Weighted Anderson clusters for a spin-(½, ½, 3/2) Heisenberg strip with three sites, one triangle and three squares per cell

Each cell n ∈ ℤ has spins aₙ, bₙ and cₙ of lengths ½, ½ and 3/2 (ħ = 1), and

H = Σₙ [aₙ·bₙ + aₙ·cₙ + 1.5 (aₙ·bₙ₊₁ + bₙ·cₙ) + cₙ·aₙ₊₁ + cₙ·aₙ₊₂].

Bound the ground-state energy per cell, e, by sharing each coupling among its copies in a finite cluster, equally and then optimally.

Gaps come from the printed, rounded bounds.

If the translates of K add up to H, then e is at least K's lowest level. All bounds are verified and rounded outwards. On the consecutive sites c₁, a₂, b₂, c₂, a₃, b₃ (written c₁…b₃), equal shares give

K = (1/2) (a₂·b₂ + a₃·b₃ + c₁·a₂ + c₂·a₃) + a₂·c₂ + (3/2) (a₂·b₃ + b₂·c₂) + c₁·a₃.

The lowest sectors of K begin at −4.161 for total spin 0 (6 multiplets), −4.681 for 1 (14), −5.345 for 2 (15) and −2.988 for 3 (11). So e ≥ −5.345.

The lowest multiplet has ⟨a₂·b₂⟩ = 0.20 and ⟨a₃·b₃⟩ = −0.26. To first order, moving part of a positive coupling to a copy with a higher mean raises the level. Optimizing and rounding gives

K = 2.5 a₂·b₂ − 1.5 a₃·b₃ + a₂·c₂ + 1.5 a₂·b₃ + 1.5 b₂·c₂ + 0.5 c₁·a₂ + 0.5 c₂·a₃ + c₁·a₃.

The lowest sectors of K begin at −4.166 for total spin 0, −4.447 for 1, −4.8745 for 2 and −3.505 for 3. So e ≥ −4.875. This cluster's −4.864 in the table below uses the shares before rounding.

Matrix-product states of bond dimension χ give e ≤ −3.715 (χ = 2), −3.941 (χ = 4), −4.061 (χ = 8), −4.086 (χ = 16), −4.092 (χ = 32) and −4.093 (χ = 48). For 8 of the 13 clusters tried, picked by their results, the table has the lower bound with equal shares, that level's total spin, and the bound with optimized shares. A gap is the distance to −4.093 as a fraction of |e| ≈ 4.093.

cluster | spins | states | equal shares | total spin | gap | optimized | gap | time
c₁…b₃ | 6 | 256 | −5.345 | 2 | 31% | −4.864 | 19% | 0.03 s
a₁…a₃ | 7 | 512 | −4.716 | 3/2 | 15% | −4.592 | 12% | 0.04 s
b₁…b₃ | 7 | 512 | −5.292 | 3/2 | 29% | −4.843 | 18% | 0.05 s
c₁…c₃ | 7 | 1024 | −4.557 | 5/2 | 11% | −4.412 | 7.8% | 0.07 s
c₁…a₄ | 8 | 2048 | −4.472 | 2 | 9.3% | −4.391 | 7.3% | 0.1 s
a₁…c₃ | 9 | 4096 | −4.407 | 5/2 | 7.7% | −4.275 | 4.4% | 0.1 s
c₁…c₄ | 10 | 16384 | −4.321 | 3 | 5.6% | −4.224 | 3.2% | 0.9 s
a₁…b₄ | 11 | 16384 | −4.564 | 3/2 | 12% | −4.229 | 3.3% | 1 s

So −4.224 ≤ e ≤ −4.093. The lower bound comes from the row c₁…c₄, by a separate certificate that is not printed. On c₁…a₄ optimizing gains 0.081. With the rest kept equal, reweighting aₙ·bₙ, aₙ·cₙ, cₙ·aₙ₊₁ and cₙ·aₙ₊₂ alone recovers 60% of the unrounded gain; bₙ·cₙ alone, 50% (separate gains need not add up).

On c₁…c₄, the rounded shares below, listed from left to right, prove e ≥ −4.234. This cluster's −4.224 in the table above uses the shares before rounding. At the optimum, some state of the lowest level gives all copies of a term one mean. The means are uncertified.

term | copies' means at equal shares | new shares | common mean at the optimum | trial state
aₙ·bₙ | 0.16, 0.05, 0.06 | 0.43, 0.53, 0.04 | 0.071 | 0.107
aₙ·cₙ | −0.74, −0.54, −0.63 | 0.22, 0.42, 0.36 | −0.594 | −0.654
aₙ·bₙ₊₁ | −0.10, −0.10 | 0.5, 1 | −0.134 | −0.009
bₙ·cₙ | −1.22, −1.17, −1.15 | 0.39, 0.56, 0.55 | −1.157 | −1.211
cₙ·aₙ₊₁ | −1.07, −0.75, −0.77 | 0.02, 0.5, 0.48 | −0.878 | −0.888
cₙ·aₙ₊₂ | −1.02, −0.94 | 0.41, 0.59 | −0.886 | −0.829

Periodic rings have the uncertified energies per cell −3.9728 for 3 cells (above [−4.224, −4.093]) and −4.0542 for 4 (above).

With coupling J on aₙ·bₙ, aₙ·cₙ, cₙ·aₙ₊₁ and cₙ·aₙ₊₂, the cluster c₁…b₃ has these rounded best shares. The upper bounds use χ ≤ 16.

J | equal-share bound | shares of aₙ·bₙ | cₙ·aₙ₊₁ | e ≥ | e ≤
0.25 | −3.447 | 0.75, −0.5 | 0.25, 0 | −3.358 | −2.558
0.5 | −4.014 | 1.25, −0.75 | 0.5, 0 | −3.822 | −2.984
1.5 | −6.779 | 3.25, −1.75 | 0.75, 0.75 | −6.042 | −5.232
2 | −8.250 | 3.75, −1.75 | 1, 1 | −7.318 | −6.402